Weighted Anderson clusters for the spin-½ Heisenberg two-leg ladder

Each cell n ∈ ℤ has spins aₙ and bₙ of length ½ (ħ = 1), and

H = Σₙ [−aₙ·aₙ₊₁ − bₙ·bₙ₊₁ + 0.75 aₙ·bₙ].

Bound the ground-state energy per cell, e, by sharing each coupling among its copies in a finite cluster, equally and then optimally.

Gaps and percentage ranges come from the printed, rounded bounds, and the ranges are rounded outwards (lower ends down, upper ends up).

If the translates of K add up to H, then e is at least K's lowest level. All bounds are verified and rounded outwards. On the consecutive sites a₁, b₁, a₂, b₂ (written a₁…b₂), equal shares give

K = −a₁·a₂ − b₁·b₂ + (3/8) (a₁·b₁ + a₂·b₂).

For total spin 0, with a₁ + b₁ of length 0 or 1, the matrix is [[−9/16, √3/2], [√3/2, 19/16]]. The sectors of K begin at (5 − 2√97)/16 ≈ −0.919 for total spin 0 (2 multiplets), −0.6875 for 1 (3) and −0.3125 for 2 (1). So e ≥ −0.919.

On a₁…a₃, equal shares give

K = −(1/2) (a₁·a₂ + a₂·a₃) − b₁·b₂ + (3/8) (a₁·b₁ + a₂·b₂).

The sectors of K begin at −0.878 for total spin ½ (5 multiplets), −0.658 for 3/2 (4) and −0.3125 for 5/2 (1). So e ≥ −0.878.

The lowest multiplet has ⟨a₁·a₂⟩ = 0.223 and ⟨a₂·a₃⟩ = 0.212; ⟨a₁·b₁⟩ = −0.599 and ⟨a₂·b₂⟩ = −0.558. To first order, moving part of a positive coupling to a copy with a higher mean, or of a negative coupling to a copy with a lower mean, raises the level. Optimizing and rounding gives

K = −0.2 a₁·a₂ − 0.8 a₂·a₃ − b₁·b₂ + 0.2 a₁·b₁ + 0.55 a₂·b₂.

The sectors of K begin at −0.872 for total spin ½, −0.675 for 3/2 and −0.3125 for 5/2. So e ≥ −0.872.

Matrix-product states of bond dimension χ give e ≤ −0.781 (χ = 2), −0.817 (χ = 4), −0.8298 (χ = 8) and −0.8302 (χ = 16 to 48). For 14 of the 22 clusters tried, picked by their results, the table has the lower bound with equal shares, that level's total spin, and the bound with optimized shares. A gap is the distance to −0.8302 as a fraction of |e| ≈ 0.8302.

cluster | spins | states | equal shares | total spin | gap | optimized | gap | time
a₁…b₂ | 4 | 16 | −0.919 | 0 | 11% | −0.919 | 11% | 0.01 s
a₁…a₃ | 5 | 32 | −0.878 | ½ | 5.8% | −0.872 | 5.0% | 0.02 s
b₁…a₄ | 6 | 64 | −0.873 | 0 | 5.2% | −0.872 | 5.0% | 0.01 s
a₁…a₄ | 7 | 128 | −0.861 | ½ | 3.7% | −0.853 | 2.7% | 0.03 s
a₁…b₄ | 8 | 256 | −0.869 | 0 | 4.7% | −0.852 | 2.6% | 0.1 s
a₁…a₅ | 9 | 512 | −0.853 | ½ | 2.7% | −0.843 | 1.5% | 0.2 s
a₁…b₅ | 10 | 1024 | −0.860 | 0 | 3.6% | −0.843 | 1.5% | 0.4 s
a₁…a₆ | 11 | 2048 | −0.849 | ½ | 2.3% | −0.8380 | 0.94% | 1 s
b₁…b₆ | 11 | 2048 | −0.849 | ½ | 2.3% | −0.8380 | 0.94% | 1 s
a₁…b₆ | 12 | 4096 | −0.855 | 0 | 3.0% | −0.8377 | 0.90% | 2 s
b₁…a₇ | 12 | 4096 | −0.842 | 0 | 1.4% | −0.8379 | 0.93% | 4 s
a₁…a₇ | 13 | 8192 | −0.845 | ½ | 1.8% | −0.8352 | 0.60% | 6 s
a₁…b₇ | 14 | 16384 | −0.851 | 0 | 2.5% | −0.8350 (unconverged) | 0.58% | 12 s
b₁…a₈ | 14 | 16384 | −0.8391 | 0 | 1.1% | −0.8352 (unconverged) | 0.60% | 11 s

So −0.8350 ≤ e ≤ −0.8302. The lower bound comes from the row a₁…b₇, by a separate certificate that is not printed. Optimized, a₁…a₆ already beats the −0.8391 of 14 spins with equal shares. On b₁…b₆ optimizing gains 0.0110. With the rest kept equal, reweighting aₙ·aₙ₊₁ and bₙ·bₙ₊₁ alone recovers 1% of the unrounded gain; aₙ·bₙ alone, 60% (separate gains need not add up).

On a₁…a₇, the rounded shares below, listed from left to right, prove e ≥ −0.8352. At the optimum, some state of the lowest level gives all copies of a term one mean. The means are uncertified.

term | copies' means at equal shares | new shares | common mean at the optimum | trial state
aₙ·aₙ₊₁ | 0.21, 0.21, 0.21, 0.21, 0.21, 0.21 | −0.07, −0.18, −0.26, −0.24, −0.17, −0.08 | 0.208 | 0.202
bₙ·bₙ₊₁ | 0.21, 0.21, 0.21, 0.21, 0.21 | −0.06, −0.21, −0.31, −0.28, −0.14 | 0.208 | 0.202
aₙ·bₙ | −0.64, −0.56, −0.55, −0.55, −0.54, −0.56 | 0, 0.1, 0.19, 0.23, 0.17, 0.06 | −0.559 | −0.570

The classical energy is −0.6875, so fluctuations deepen it by 20.7 to 21.5%. Linear spin-wave theory gives −0.7786, above [−0.8350, −0.8302].

With coupling J on aₙ·bₙ, the cluster a₁…a₃ has these rounded best shares. The upper bounds use χ ≤ 16.

J | equal-share bound | shares of aₙ·aₙ₊₁ | aₙ·bₙ | e ≥ | e ≤
0.375 | −0.674 | −0.3, −0.7 | 0.1, 0.275 | −0.672 | −0.637
1.125 | −1.105 | −1/6, −5/6 | 0.25, 0.875 | −1.09375 | −1.057
1.5 | −1.347 | −0.25, −0.75 | 0.25, 1.25 | −1.334 | −1.302
2.25 | −1.857 | 0, −1 | 0.25, 2 | −1.841 | −1.819